Sn–H stretches of ethylstannane with 3 quanta

In ethylstannane (SMILES C[CH2][SnH3]), take 3 Sn–H bonds that share their Sn atom, namely those of the SnH₃ group, and no other motion. With Δrᵢ a bond's extension and Morse parameters a = 1.33 Å⁻¹, let xᵢ = aᵢΔrᵢ ∈ ℝ, pᵢ = −i∂/∂xᵢ and yᵢ = 1 − exp(−xᵢ). Masses, angles and B3LYP/def2-SVP force constants, rounded, give in cm⁻¹

H = 29.8(p₁² + p₂² + p₃²) − 0.16(p₁p₂ + p₁p₃ + p₂p₃) + 29900y₁² + 29800(y₂² + y₃²) − 10(y₁y₂ + y₁y₃) + 10y₂y₃.

With eigenvalues E₀ ≤ E₁ ≤ … counted by multiplicity, enclose the cluster E₁₀ to E₁₉, in which the bonds share 3 quanta. All claims are about this model, not about experiment.

Bounds, including derived ones and the highest Ritz value, are rounded outwards (lower ones down, upper ones up), and the fraction paid for each cross term is rounded up. Percentages come from the printed numbers.

Uncoupled, the Morse levels are 1887.877(v + ½) − 29.8(v + ½)² for bond 1 and 1884.717(v + ½) − 29.8(v + ½)² for bonds 2, 3. In products of those states the cluster's diagonal energies are 8112.3 for |300⟩; 8228.3 for |210⟩, |201⟩; 8225.2 for |120⟩, |102⟩; 8284.8 for |111⟩; 8102.9 for |030⟩, |003⟩; 8222.1 for |021⟩, |012⟩. Moving one quantum gives elements such as ⟨300|H|210⟩ = −4.2, ⟨210|H|201⟩ = −2.3, ⟨210|H|120⟩ = −4.9, ⟨210|H|111⟩ = −3.5 and ⟨120|H|111⟩ = −3.1; for harmonic bonds 1 and 2 with a single quantum it would be −0.08·31.65 − 5/31.65 = −2.7, where 31.65 is the geometric mean of √(29900/29.8) and √(29800/29.8). The eigenvalues of this block are the usual local-mode estimate, and are not bounds.

To count levels, pay for each cross term out of its two squares (2|ab| ≤ a² + b²). That leaves 0.994 of the pᵢ² terms and 0.998 of the yᵢ² terms, so H is at least a sum of Morse oscillators with levels 1880.322(v + ½) − 29.6212(v + ½)² for bond 1 and 1877.175(v + ½) − 29.6212(v + ½)² for bonds 2, 3. It gives E₁₀ ≥ 8071.1, which is 31.5 too low. But it has just 20 states with at most 3 quanta, and the lowest of the others, |004⟩, proves E₂₀ ≥ 9711.3.

That is 1425 above the highest Ritz value in those 20 products, 8285.83, so Temple's inequality, with that Ritz vector's variance, gives E₁₉ ≥ 8285.78. For the other levels it would divide by spacings inside the cluster. Lehmann's method needs only the outer gap: if (H − λ)(H − 9711.3) is negative on a j-dimensional space, then E_(20−j) > λ. The table gives the distance between Lehmann's and Ritz's bounds before rounding (but with their floating-point margins), for three levels and for the widest in the cluster, which is also given relative to the cluster's spread of 183.

quanta in the basis | functions | E₀ | E₁₀ | E₁₉ | widest | widest/spread | time
≤ 3 | 20 | 1.0×10⁻⁵ | 0.033 | 0.043 | 0.066 | 0.036% | 70 ms
≤ 5 | 56 | 1.9×10⁻⁷ | 0.0035 | 0.0039 | 0.0077 | 0.0042% | 90 ms
≤ 7 | 120 | 1.7×10⁻⁷ | 4.6×10⁻⁵ | 3.4×10⁻⁵ | 7.0×10⁻⁵ | 3.8×10⁻⁵% | 200 ms
≤ 9 | 220 | 2.3×10⁻⁷ | 1.0×10⁻⁶ | 4.9×10⁻⁷ | 1.1×10⁻⁶ | 6.0×10⁻⁷% | 700 ms

The best enclosures are 2806.29874 ≤ E₀ ≤ 2806.29875 and the following. The last column is the Ritz state's weight on products with all quanta in one bond, uncertified.

level | enclosure | block's eigenvalue | which is | weight
E₁₀ | [8102.55792, 8102.55793] | 8102.5721 | too high | 1.00
E₁₁ | [8102.58968, 8102.58969] | 8102.6040 | too high | 1.00
E₁₂ | [8111.97786, 8111.97787] | 8111.9910 | too high | 1.00
E₁₃ | [8216.08174, 8216.08175] | 8216.1026 | too high | 0.002
E₁₄ | [8221.54071, 8221.54072] | 8221.5593 | too high | 0.001
E₁₅ | [8221.58291, 8221.58292] | 8221.6013 | too high | 0.002
E₁₆ | [8227.09691, 8227.09692] | 8227.1087 | too high | 0.0003
E₁₇ | [8230.86187, 8230.86188] | 8230.8736 | too high | 0.002
E₁₈ | [8233.76043, 8233.76044] | 8233.77019 | too high | 0.0001
E₁₉ | [8285.80975, 8285.80976] | 8285.8241 | too high | 2×10⁻⁵

The same calculation encloses the lower clusters. The lowest 3 levels of a cluster span [9.0487, 9.0488] with 1 quantum, [6.5315, 6.5316] with 2 and [9.4199, 9.4200] with 3.

Gaps and ratios use the printed bounds unless stated. Intermediate decimals and uncertified values are each rounded from full precision.